Building a superpotential for the Hellmann pseudopotential in four dimensions, one function at a time

In the continuum in four dimensions, H = −½∇² + V(r) in atomic units, with V(r) = −1/r + 2e^(−0.5r)/r. Bound the lowest level E with ℓ = 0 and with ℓ = 2 by factorizing H. Errors are relative to the binding energy.

Bounds are rounded outwards (lower ones down, upper ones up). Errors come from the printed numbers, unless stated otherwise.

For ℓ = 0 and any φ(r), let A = d/dr − 3/(2r) + φ. On reduced radial functions H = ½A†A + L, where L = V + ½(φ′ + 3φ/r − φ²), so E ≥ inf L (Barta), as A†A ≥ 0. If the solution of Au = 0 has a finite norm and energy, it gives the upper bound ⟨L⟩. Maximizing inf L is a convex problem. Of 26 candidate terms, each step adds the one that does best and can be rounded and proved in interval arithmetic, with near ties going to the shorter formula. A few of the others, picked by rank, are compared with it, using unrounded and uncertified optima. The tables give each step's bounds, L at a few radii, and the time to round and prove the lower bound. Errors are measured from the middle of the node count's interval.

1. Alone, r/(100 + r²) leaves an error of 7.8%. Using r/√(25 + r²) instead would make it 1.2 times as large, and using r e^(−0.0025r²) instead would make it 1.2 times as large. With φ = 6.5r/(100 + r²), L = −1/r + 2e^(−0.5r)/r + 13/(100 + r²) − 27.625r²/(100 + r²)² ≥ −0.1083, tightest at r ≈ 6.2. Here u = r^(3/2) (100 + r²)^(−3.25).
2. Adding 1/(2 + r) removes 69% of the error. That gain would be 99% as large with e^(−0.5r), 83% with r e^(−0.5r) and 1.2% with 1/√r. With φ = 7.6r/(100 + r²) − 0.58/(2 + r), L = −1/r − 0.87/(r(2 + r)) + 2e^(−0.5r)/r + 0.1218/(2 + r)² + 15.2/(100 + r²) + 4.408r/((2 + r)(100 + r²)) − 36.48r²/(100 + r²)² ≥ −0.1029, tightest at r ≈ 3.5 and 8.5. Here u = r^(3/2) (2 + r)^(0.58) (100 + r²)^(−3.8).
3. Adding r/√(4 + r²) removes 79% of the error. That gain would be 65% as large with r e^(−0.5r), 49% with r e^(−0.25r²) and under 1% with 1/√r. With φ = 3.3r/(100 + r²) − 1.308/(2 + r) + 0.2913r/√(4 + r²), φ′ = −3.3(10 + r)(r − 10)/(100 + r²)² + 1.308/(2 + r)² + 1.1652/(4 + r²)^(3/2) and L ≥ −0.10095, tightest at r ≈ 4.0 and 8.6.
4. Adding r/(4 + r²) removes 56% of the error. That gain would be 85% as large with 1/√r. With φ = 1.7r/(100 + r²) − 1.25/(2 + r) + 0.399r/√(4 + r²) − 0.258r/(4 + r²), φ′ = −1.7(10 + r)(r − 10)/(100 + r²)² + 1.25/(2 + r)² + 1.596/(4 + r²)^(3/2) + 0.258(2 + r)(r − 2)/(4 + r²)² and L ≥ −0.10066, tightest at r ≈ 4.3 and 11.
5. Adding r e^(−0.04r²) removes 71% of the error. That gain would be 88% as large with r e^(−0.2r). With φ = 1.75r/(100 + r²) − 1.14/(2 + r) + 0.398r/√(4 + r²) − 0.38r/(4 + r²) + 0.0023r e^(−0.04r²), φ′ = −1.75(10 + r)(r − 10)/(100 + r²)² + 1.14/(2 + r)² + 1.592/(4 + r²)^(3/2) + 0.38(2 + r)(r − 2)/(4 + r²)² + 0.000092(25 − 2r²)e^(−0.04r²) and L ≥ −0.100497, tightest at r ≈ 2.1, 5.2 and 9.7.

A validated node count gives −0.100430353 < E < −0.100430352.
step | lower | error | upper | error | L(2) | L(4.2) | L(6.6) | L(9.7) | L(20) | time
1 | −0.1083 | 7.8% | −0.0983 | 2.1% | −0.0173 | −0.1045 | −0.1082 | −0.1035 | −0.0682 | 10 ms
2 | −0.1029 | 2.5% | −0.10014 | 0.29% | −0.0794 | −0.1019 | −0.1017 | −0.1022 | −0.0717 | 20 ms
3 | −0.10095 | 0.52% | −0.100414 | 0.016% | −0.09568 | −0.10093 | −0.10068 | −0.10077 | −0.0890 | 60 ms
4 | −0.10066 | 0.23% | −0.10042993 | 0.00042% | −0.09881 | −0.10066 | −0.10038 | −0.10061 | −0.09784 | 80 ms
5 | −0.100497 | 0.066% | −0.10042970 | 0.00065% | −0.100493 | −0.100469 | −0.100483 | −0.100492 | −0.09782 | 0.1 s

Refitting without one term multiplies the final unrounded error by 55 (r/(100 + r²)), 12 (1/(2 + r)), 25 (r/√(4 + r²)), 7.6 (r/(4 + r²)) and 3.4 (r e^(−0.04r²)). At step 5 the dual optimum (uncertified), the lowest-energy distribution that these terms can't rule out, puts probabilities 0.050, 0.545 and 0.405 at r ≈ 2.08, 5.12 and 9.77. Its ⟨r⟩ ≈ 6.85 and ⟨V⟩ ≈ −0.138 compare with the true 6.91 and −0.138.

For ℓ = 2, L = V + ½(φ′ + 7φ/r − φ²).

1. Alone, r/√(25 + r²) leaves an error of 2.0%. Using a constant instead would make it 1.5 times as large, and using 1/(50 + r) instead would make it 4.3 times as large. With φ = 0.283r/√(25 + r²), L = −1/r + 1.132/√(25 + r²) + 2e^(−0.5r)/r − 0.0400445r²/(25 + r²) − 0.1415r²/(25 + r²)^(3/2) ≥ −0.04008, tightest at r ≈ 7.4 and 190. Here u = r^(7/2) exp(−0.283√(25 + r²)).
2. Adding r/(100 + r²) removes 88% of the error. That gain would be 97% as large with r/√(400 + r²). With φ = 0.27r/√(25 + r²) + 0.298r/(100 + r²), L = −1/r + 1.08/√(25 + r²) + 2e^(−0.5r)/r − 0.03645r²/(25 + r²) + 1.192/(100 + r²) − 0.135r²/(25 + r²)^(3/2) − 0.08046r²/((100 + r²)√(25 + r²)) − 0.342402r²/(100 + r²)² ≥ −0.039377, tightest at r ≈ 9.2 and 18. Here u = r^(7/2) (100 + r²)^(−0.149) exp(−0.27√(25 + r²)).
3. Adding r e^(−0.04r²) removes 37% of the error. That gain would be 59% as large with r/√(2500 + r²). With φ = 0.27r/√(25 + r²) + 0.288r/(100 + r²) − 0.0027r e^(−0.04r²), φ′ = 6.75/(25 + r²)^(3/2) − 0.288(10 + r)(r − 10)/(100 + r²)² + 0.000108(2r² − 25)e^(−0.04r²) and L ≥ −0.03934, tightest at r ≈ 7.2 and 17.

A validated node count gives −0.03927725 < E < −0.03927724.
step | lower | error | upper | error | L(5) | L(9.9) | L(14) | L(20) | L(30) | time
1 | −0.04008 | 2.0% | −0.0392752 | 0.0052% | −0.03710 | −0.03959 | −0.03911 | −0.03923 | −0.03960 | 20 ms
2 | −0.039377 | 0.25% | −0.0392740 | 0.0083% | −0.03549 | −0.039370 | −0.039353 | −0.039363 | −0.039104 | 40 ms
3 | −0.03934 | 0.16% | −0.0392759 | 0.0034% | −0.03770 | −0.039288 | −0.039331 | −0.039318 | −0.039052 | 70 ms

At step 3 the dual optimum (uncertified), the lowest-energy distribution that these terms can't rule out, puts probabilities 0.2266 and 0.7734 at r ≈ 7.471 and 17.04. Its ⟨r⟩ ≈ 14.9 and ⟨V⟩ ≈ −0.0743 compare with the true 15.0 and −0.0742.

These factorizations alone put the excitation energy between 0.06108 and 0.06123.